A sum of squares for the XXZ model on a star with five arms

Each site has a spin ½ with Pauli matrices X, Y, Z, and a string is a product of these. Enclose the lowest eigenvalue E₀ of
  (a) H = X₁X₂ + Y₁Y₂ + X₁X₃ + Y₁Y₃ + X₁X₄ + Y₁Y₄ + X₁X₅ + Y₁Y₅ + X₁X₆ + Y₁Y₆ + Z₁Z₂ + Z₁Z₃ + Z₁Z₄ + Z₁Z₅ + Z₁Z₆
  (b) H = 3X₁X₂ + 3Y₁Y₂ + 3X₁X₃ + 3Y₁Y₃ + 3X₁X₄ + 3Y₁Y₄ + 3X₁X₅ + 3Y₁Y₅ + 3X₁X₆ + 3Y₁Y₆ + Z₁Z₂ + Z₁Z₃ + Z₁Z₄ + Z₁Z₅ + Z₁Z₆

Bounds are rounded outwards (lower ones down, upper ones up). Percentages come from the rounded numbers as printed.

(a) Giving each term its own lowest eigenvalue, E₀ ≥ −15. The aim is to write the energy as a constant plus squares A†A, whose means cannot be negative. H is unchanged by the site permutations (2 3 4 5 6) and (2 3). Average the ground state over the group that these generate, and write ≃ between operators that then have equal means. Then H ≃ 5X₁X₂ + 5Y₁Y₂ + 5Z₁Z₂. In A†A, two strings with real coefficients leave a cross term only if they commute, and a relative factor i reverses that. Take
  A₁ = X₁X₂ − X₁X₃ + iX₁Y₂Z₃ − iX₁Z₂Y₃
    A₁†A₁ = 4 − 4X₂X₃ − 4Z₂Z₃ − 4Y₂Y₃
  A₂ = 7X₁ + X₂ + X₃ + X₄ + X₅ + X₆ − iY₁Z₂ + iZ₁Y₂ − iY₁Z₃ + iZ₁Y₃ − iY₁Z₄ + iZ₁Y₄ − iY₁Z₅ + iZ₁Y₅ − iY₁Z₆ + iZ₁Y₆
    A₂†A₂ = 64 + 12X₁X₂ + 12X₁X₃ + 12X₁X₄ + 12X₁X₅ + 12X₁X₆ + 12Z₁Z₂ + 12Y₁Y₂ + 12Z₁Z₃ + 12Y₁Y₃ + 12Z₁Z₄ + 12Y₁Y₄ + 12Z₁Z₅ + 12Y₁Y₅ + 12Z₁Z₆ + 12Y₁Y₆ + 2X₂X₃ + 2X₂X₄ + 2X₂X₅ + 2X₂X₆ + 2X₃X₄ + 2X₃X₅ + 2X₃X₆ + 2X₄X₅ + 2X₄X₆ + 2X₅X₆ + 2Z₂Z₃ + 2Z₂Z₄ + 2Z₂Z₅ + 2Z₂Z₆ + 2Y₂Y₃ + 2Y₂Y₄ + 2Y₂Y₅ + 2Y₂Y₆ + 2Z₃Z₄ + 2Z₃Z₅ + 2Z₃Z₆ + 2Y₃Y₄ + 2Y₃Y₅ + 2Y₃Y₆ + 2Z₄Z₅ + 2Z₄Z₆ + 2Y₄Y₅ + 2Y₄Y₆ + 2Z₅Z₆ + 2Y₅Y₆ ≃ 64 + 60X₁X₂ + 60Z₁Z₂ + 60Y₁Y₂ + 20X₂X₃ + 20Z₂Z₃ + 20Y₂Y₃
Let W = 5A₁†A₁ + A₂†A₂, and compare it with the energy term by term:
operator | coefficient in W | in 12H
X₁X₂ | 60 | 60
Y₁Y₂ | 60 | 60
Z₁Z₂ | 60 | 60
X₂X₃ | 5·(−4) + 20 = 0 | 0
Z₂Z₃ | 5·(−4) + 20 = 0 | 0
Y₂Y₃ | 5·(−4) + 20 = 0 | 0
1 | 5·4 + 64 = 84 | 0
So 12H ≃ W − 84. As ⟨W⟩ ≥ 0, E₀ ≥ −7.

For an upper bound, start from the uniform mixture with Z₁Z₂ = Z₁Z₃ = Z₁Z₄ = Z₁Z₅ = Z₁Z₆ = −1. With c = cos θ and s = sin θ, U = exp(iθG/2) has U†PU = cP + i·sPG if P anticommutes with G. Apply U in turn for
  G = Y₁Z₄X₆, c₁ = 15/17, s₁ = −8/17
  G = X₁Y₂Z₃, c₂ = 12/13, s₂ = 5/13
  G = X₁Y₃Z₄, c₃ = 12/13, s₃ = 5/13
  G = X₁Z₄Y₅, c₄ = 12/13, s₄ = 5/13
Only products of the fixed strings have nonzero means in the starting state, so ⟨X₁X₂⟩ = −s₂ = −5/13, ⟨Y₁Y₂⟩ = −c₁s₂c₃c₄ = −10800/37349, ⟨X₁X₃⟩ = −s₃ = −5/13, ⟨Y₁Y₃⟩ = −c₁c₂s₃c₄ = −10800/37349, ⟨X₁X₄⟩ = ⟨Y₁Y₄⟩ = 0, ⟨X₁X₅⟩ = −s₄ = −5/13, ⟨Y₁Y₅⟩ = −c₁c₂c₃s₄ = −10800/37349, ⟨X₁X₆⟩ = s₁ = −8/17, ⟨Y₁Y₆⟩ = s₁c₂c₃c₄ = −13824/37349, ⟨Z₁Z₂⟩ = −c₁c₃c₄ = −2160/2873, ⟨Z₁Z₃⟩ = −c₁c₂c₄ = −2160/2873, ⟨Z₁Z₄⟩ = −c₁c₂c₃c₄ = −25920/37349, ⟨Z₁Z₅⟩ = −c₁c₂c₃ = −2160/2873, ⟨Z₁Z₆⟩ = −c₂c₃c₄ = −1728/2197. This gives ⟨H⟩ = −5/13 − 10800/37349 − 5/13 − 10800/37349 − 5/13 − 10800/37349 − 8/17 − 13824/37349 − 2160/2873 − 2160/2873 − 25920/37349 − 2160/2873 − 1728/2197 ≤ −6.5980.

Hence −7 ≤ E₀ ≤ −6.5980, a gap of 6.1% of the trial energy's depth below the spectrum's mean (at 0). Numerically (uncertified) E₀ ≈ −7.0000, so the upper bound has all of the slack.

(b) Term by term, E₀ ≥ −35. Average as before. Then H ≃ 15X₁X₂ + 15Y₁Y₂ + 5Z₁Z₂. Take
  A₁ = 14Y₁ + 9Y₅ + 3iX₁Z₂ + 4iX₁Z₃ + 4iX₁Z₄ − 9iZ₁X₅ − 6iX₁Z₅ + 5iX₁Z₆
    A₁†A₁ = 460 + 360Y₁Y₅ + 84Z₁Z₂ + 112Z₁Z₃ + 112Z₁Z₄ + 360X₁X₅ − 330Z₁Z₅ + 140Z₁Z₆ + 24Z₂Z₃ + 24Z₂Z₄ − 36Z₂Z₅ + 30Z₂Z₆ + 32Z₃Z₄ − 48Z₃Z₅ + 40Z₃Z₆ − 48Z₄Z₅ + 40Z₄Z₆ − 60Z₅Z₆ ≃ 460 + 360Y₁Y₂ + 118Z₁Z₂ + 360X₁X₂ − 2Z₂Z₃
Let W = A₁†A₁:
operator | in W | in 24H
X₁X₂ | 360 | 360
Y₁Y₂ | 360 | 360
Z₁Z₂ | 118 | 120
Z₂Z₃ | −2 | 0
1 | 460 | 0
So 24H ≃ W − 460 + 2Z₁Z₂ + 2Z₂Z₃. As ⟨W⟩ ≥ 0 and no string's mean exceeds 1 in size, E₀ ≥ (−460 − 2 − 2)/24 = −58/3 ≥ −19.3334.

For an upper bound, start from the uniform mixture with X₁X₂ = X₁X₃ = X₁X₄ = X₁X₅ = X₁X₆ = −1. Apply U in turn for
  G = Y₁Z₃X₆, c₁ = 24/25, s₁ = 7/25
  G = Y₁X₂Z₆, c₂ = 24/25, s₂ = 7/25
  G = Y₁X₂Z₄, c₃ = 24/25, s₃ = 7/25
  G = Y₁Z₂X₅, c₄ = 24/25, s₄ = 7/25
Then ⟨X₁X₂⟩ = −c₁c₂c₃ = −13824/15625, ⟨Y₁Y₂⟩ = −s₄ = −7/25, ⟨X₁X₃⟩ = −c₂c₃c₄ = −13824/15625, ⟨Y₁Y₃⟩ = −s₁ = −7/25, ⟨X₁X₄⟩ = −c₁c₂c₄ = −13824/15625, ⟨Y₁Y₄⟩ = −s₃ = −7/25, ⟨X₁X₅⟩ = −c₁c₂c₃c₄ = −331776/390625, ⟨Y₁Y₅⟩ = ⟨Z₁Z₅⟩ = 0, ⟨X₁X₆⟩ = −c₁c₃c₄ = −13824/15625, ⟨Y₁Y₆⟩ = −s₂ = −7/25, ⟨Z₁Z₂⟩ = −c₁c₂c₃s₄ = −96768/390625, ⟨Z₁Z₃⟩ = −s₁c₂c₃c₄ = −96768/390625, ⟨Z₁Z₄⟩ = −c₁c₂s₃c₄ = −96768/390625, ⟨Z₁Z₆⟩ = −c₁s₂c₃c₄ = −96768/390625. This gives ⟨H⟩ = 3·(−13824/15625) + 3·(−7/25) + 3·(−13824/15625) + 3·(−7/25) + 3·(−13824/15625) + 3·(−7/25) + 3·(−331776/390625) + 3·(−13824/15625) + 3·(−7/25) − 96768/390625 − 96768/390625 − 96768/390625 − 96768/390625 ≤ −17.5157.

Hence −19.3334 ≤ E₀ ≤ −17.5157, a gap of 10% of the trial energy's depth below the spectrum's mean (at 0). Numerically E₀ ≈ −19.0000, so the upper bound has 82% of the slack.